Bazley against Temple for masses 3, 1 and 10 and charges −1/2, −1 and 3

In the 3D continuum (ħ = 1), three particles with masses 3, 1 and 10 and charges −1/2, −1 and 3 have
H = p₁²/6 + p₂²/2 + p₃²/20 + 1/(2r₁₂) − 3/(2r₁₃) − 3/r₂₃.
E is the bottom of the spectrum at zero total momentum.

Final and intermediate bounds are rounded outwards (lower ones down, upper ones up), with the masses around a fixed centre rounded up. Gaps come from the printed bounds.

1. Bazley's projection. Since p₃² = (p₁ + p₂)² = p₁²/4 − p₂²/3 + (4/3)((3/4)p₁ + p₂)², the kinetic energy is at least that of masses 2.80 and 1.04 around a fixed centre. Without 1/(2r₁₂) the ground state is exp(−4.2r₁₃ − 3.12r₂₃), at −3.15 − 4.68 = −7.83, and the next level is 2.3625 higher. That alone gives E ≥ −7.83. The bare ground state has ⟨r₁₂⟩ = 3/8.4 + 3/6.24 − (3·4.2² + 7·4.2·3.12 + 3·3.12²)/(2·7.32³) ≤ 0.6163, so by Cauchy–Schwarz 1/(2r₁₂) is at least (1/2)/0.6163 times its projector. That lifts this one state and leaves the next level where it is.
E ≥ −7.83 + min((1/2)/0.6163, 2.3625) ≥ −7.0188. It also shows that H's second level is at least −5.4675.

2. Unscreened exponents. For ψ = exp(−3.46r₁₃ − 2.73r₂₃),
Hψ/ψ = −803153/120000 − 1/(1500r₁₃) + 0.003/r₂₃ + 1/(2r₁₂) − 0.94458·cos θ, with θ the angle at 3.
1/r₁₃ has mean and standard deviation 3.46, and 1/r₂₃ has 2.73; cos θ has mean 0 and variance 1/3. These are independent. Particle 2's cloud has the potential 1/r − (2.73 + 1/r)e^(−5.46r), and ⟨1/r₁₂²⟩ = ∫k dk/((1 + k²/47.8864)(1 + k²/29.8116))².
⟨1/r₁₂⟩ = 3.46·2.73·(3.46² + 3·3.46·2.73 + 2.73²)/6.19³ ≈ 1.90217
⟨1/r₁₂²⟩ = 2·9.4458²·19.4245/4.5187² − 8·9.4458⁴·ln(3.46/2.73)/4.5187³ ≈ 6.19231, so Var(1/r₁₂) ≈ 2.5741
⟨1/(r₁₂r₁₃)⟩ = 3.46²·2.73·8.92/6.19² ≈ 7.60849, so their covariance is about 1.0270
⟨1/(r₁₂r₂₃)⟩ = 2.73²·3.46·9.65/6.19² ≈ 6.49453, so their covariance is about 1.3016
⟨cos θ/r₁₂⟩ = 9.4458²/6.19³ ≈ 0.37619
H's mean is −803153/120000 − (1/1500)·3.46 + 0.003·2.73 + (1/2)·1.90217, between −5.7360 and −5.7359, so E ≤ −5.7359. Its variance, about ((1/1500)·3.46)² + (0.003·2.73)² + 0.94458²/3 + (1/4)·2.5741 − (1/1500)·1.0270 + 0.003·1.3016 − 0.94458·0.37619, is at most 0.5889.
Temple's inequality, mean − variance/(second level − mean), gives E ≥ −5.7360 − 0.5889/(5.7359 − 5.4675) ≥ −7.9302.

3. Screened exponents. For ψ = exp(−3.2r₁₃ − 2.5r₂₃),
Hψ/ψ = −33937/6000 − 17/(150r₁₃) − 0.25/r₂₃ + 1/(2r₁₂) − 0.8·cos θ.
1/r₁₃ has mean and standard deviation 3.2, and 1/r₂₃ has 2.5.
⟨1/r₁₂⟩ = 3.2·2.5·(3.2² + 3·3.2·2.5 + 2.5²)/5.7³ ≈ 1.749094
⟨1/r₁₂²⟩ = 2·8²·16.49/3.99² − 8·8⁴·ln(3.2/2.5)/3.99³ ≈ 5.237020, so Var(1/r₁₂) ≈ 2.1777
⟨1/(r₁₂r₁₃)⟩ = 3.2²·2.5·8.2/5.7² ≈ 6.461065, so their covariance is about 0.86396
⟨1/(r₁₂r₂₃)⟩ = 2.5²·3.2·8.9/5.7² ≈ 5.478609, so their covariance is about 1.1059
⟨cos θ/r₁₂⟩ = 8²/5.7³ ≈ 0.34559
H's mean is −33937/6000 − (17/150)·3.2 − 0.25·2.5 + (1/2)·1.749094, between −5.7693 and −5.7692, so E ≤ −5.7692. Its variance, about ((17/150)·3.2)² + (0.25·2.5)² + 0.8²/3 + (1/4)·2.1777 − (17/150)·0.86396 − 0.25·1.1059 − 0.8·0.34559, is at most 0.6291.
Temple's inequality gives E ≥ −5.7693 − 0.6291/(5.7692 − 5.4675) ≥ −7.8545.

4. Retuned exponents, aimed at Temple's bound. For ψ = exp(−3.3r₁₃ − 2.63r₂₃),
Hψ/ψ = −6.163795 − 0.07/r₁₃ − 0.107/r₂₃ + 1/(2r₁₂) − 0.8679·cos θ.
1/r₁₃ has mean and standard deviation 3.3, and 1/r₂₃ has 2.63.
⟨1/r₁₂⟩ = 3.3·2.63·(3.3² + 3·3.3·2.63 + 2.63²)/5.93³ ≈ 1.824798
⟨1/r₁₂²⟩ = 2·8.679²·17.8069/3.9731² − 8·8.679⁴·ln(3.3/2.63)/3.9731³ ≈ 5.697528, so Var(1/r₁₂) ≈ 2.3676
⟨1/(r₁₂r₁₃)⟩ = 3.3²·2.63·8.56/5.93² ≈ 6.971850, so their covariance is about 0.95002
⟨1/(r₁₂r₂₃)⟩ = 2.63²·3.3·9.23/5.93² ≈ 5.991254, so their covariance is about 1.1920
⟨cos θ/r₁₂⟩ = 8.679²/5.93³ ≈ 0.36122
H's mean is −6.163795 − 0.07·3.3 − 0.107·2.63 + (1/2)·1.824798, between −5.7639 and −5.7638, so E ≤ −5.7638. Its variance, about (0.07·3.3)² + (0.107·2.63)² + 0.8679²/3 + (1/4)·2.3676 − 0.07·0.95002 − 0.107·1.1920 − 0.8679·0.36122, is at most 0.4680.
Temple's inequality gives E ≥ −5.7639 − 0.4680/(5.7638 − 5.4675) ≥ −7.3434.

Result: −7.0188 ≤ E ≤ −5.7692. Relative to the trial state's total binding, 5.7692, the gaps are 35.7% (no repulsion), 21.7% (Bazley), 37.5% (Temple, unscreened exponents), 36.1% (Temple, screened exponents) and 27.3% (Temple, retuned exponents). A large basis gives −5.7884 (uncertified), 1.2304 above the lower bound and 0.0192 below the upper. By Eckart's inequality, the ground state's weight in exp(−3.2r₁₃ − 2.5r₂₃) is at least (5.7692 − 5.4675)/(7.0188 − 5.4675) ≥ 0.19.